Stability against breakup of a biexciton with hole masses 2 and 1 and electron mass 10 in a plane

Four point charges move in a continuous plane, with H = Σ pᵢ²/2mᵢ + Σᵢ<ⱼ qᵢqⱼ/rᵢⱼ and ħ = 1. Particles 1 to 4 have charges −1, −1, +1, +1 and masses 10, 10, 2, 1. E is the bottom of the spectrum, at zero total momentum, with identical particles symmetric in space. Labels such as 13 name groups of particles. Is there a bound state, and by how much?

All bounds are rounded outwards (lower ones down, upper ones up), with T and the required −V rounded up. Percentages come from the printed numbers and, except the first trial function's, are rounded down.

By the HVZ theorem the continuum starts at the lowest breakup into two fragments. A trial energy proves binding only against lower bounds on those. A fragment with no attraction counts as 0, and a pair with attraction −g/r and ν = 1/mᵢ + 1/mⱼ has −2g²/ν. Triples are bounded below by a verified local energy (Barta) or by their pairs. Upper bounds come from Gaussians or from their own breakups. Rounded outwards:
13, 23: g = 1, ν = 0.6, energy [−3.3334, −3.3333]
14, 24: g = 1, ν = 1.1, energy [−1.8182, −1.8181]
123: [−3.9590, −3.9254], at least 17% below its pair 13
124: [−2.2270, −2.2099], at least 21% below its pair 14
134, 234: [−3.3463, −3.3352], at least 0.053% below its pair 13

The breakups, up to symmetry, are:
fragments | their charges | energy
13 + 24 | 0, 0 | [−5.1516, −5.1514]
123 + 4 | −1, +1 | [−3.9590, −3.9254]
134 + 2 | +1, −1 | [−3.3463, −3.3352]
124 + 3 | −1, +1 | [−2.2270, −2.2099]
12 + 34 | −2, +2 | 0
The lowest is 13 + 24.

A first trial function is exp(−Σ aᵢⱼrᵢⱼ²), with a₁₃ = a₂₃ = 1.9, a₁₄ = a₂₄ = 0.53 and the rest zero. Its kinetic energy is Σaν ≈ (2 × 1.9 × 0.6 + 2 × 0.53 × 1.1) ≈ 3.45. Each ⟨1/r⟩ is √(2π/Ω), where Ω is the pair's resistance in a network of conductances aᵢⱼ: Ω₁₂ = 0.8230, Ω₁₃ = Ω₂₃ = 0.4689, Ω₁₄ = Ω₂₄ = 1.149, Ω₃₄ = 1.207. The potential energy is 2.763 − 2 × 3.661 − 2 × 2.338 + 2.282 ≈ −6.95. The total, about −3.50, is 32% short of −5.1516.

Sums of such Gaussians, symmetrized and with every aᵢⱼ locally optimized as a random search adds terms, under a growing cap on their widths, give in ball arithmetic the upper bounds U. Margins are relative, and rounded down.
Gaussians | U | margin below −5.1516 | seconds
1 | −4.28 | −17.0% | 0.02
3 | −5.21 | 1.13% | 0.07
8 | −5.73 | 11.2% | 0.2
20 | −5.8639 | 13.8% | 1
60 | −5.8905 | 14.3% | 2.6
200 | −5.8925 | 14.3% | 11

U first passes −5.1516 with three Gaussians. The system is bound, by at least 0.740. A separate splitting of H into triples gives E ≥ −7.083, so the binding energy is at most 1.94.

In the last trial state (⟨1/r⟩ is rounded so as to raise the energy, and ⟨r⟩ is uncertified):
pairs | qᵢqⱼ | ⟨1/r⟩ | ⟨r⟩ | ⟨r⟩ of the pair alone
12 | +1 | 2.5761 | 0.521 | –
13, 23 | −1 | 5.1423 | 0.404 | 0.300
14, 24 | −1 | 3.1637 | 0.605 | 0.550
34 | +1 | 2.2511 | 0.710 | –
Its potential energy is thus V ≤ −11.784, and its kinetic energy is found to be T ≤ 5.2389/m₁ + 5.2389/m₂ + 6.0440/m₃ + 1.8229/m₄. For other masses the same state, best dilated, gives E ≤ −V²/(4T). That proves binding if it's below each breakup whose fragments don't have opposite charges, since a 1/r tail binds any that do. For example:
change | T | E ≤ | those breakups ≥ | verdict
m₁ × 0.8 | 6.0237 | −5.763 | −5.112 (14 + 23) | bound
m₁ × 1.25 | 5.7880 | −5.997 | −5.267 (13 + 24) | bound
m₃ × 0.8 | 6.6482 | −5.221 | −4.577 (13 + 24) | bound
m₃ × 1.25 | 5.2883 | −6.564 | −5.819 (13 + 24) | bound
m₄ × 0.8 | 6.3485 | −5.468 | −4.815 (13 + 24) | bound
m₄ × 1.25 | 5.5281 | −6.279 | −5.556 (13 + 24) | bound
m₁ and m₂ × 0.8 | 6.1547 | −5.640 | −4.978 (13 + 24) | bound
m₁ and m₂ × 1.25 | 5.6832 | −6.108 | −5.301 (13 + 24) | bound
At the original masses it's enough that −V ≥ 11.020 > √(4 × 5.8927 × 5.1516). The repulsions add up to at most 4.828 and can only raise thresholds, so they could all be 15% stronger.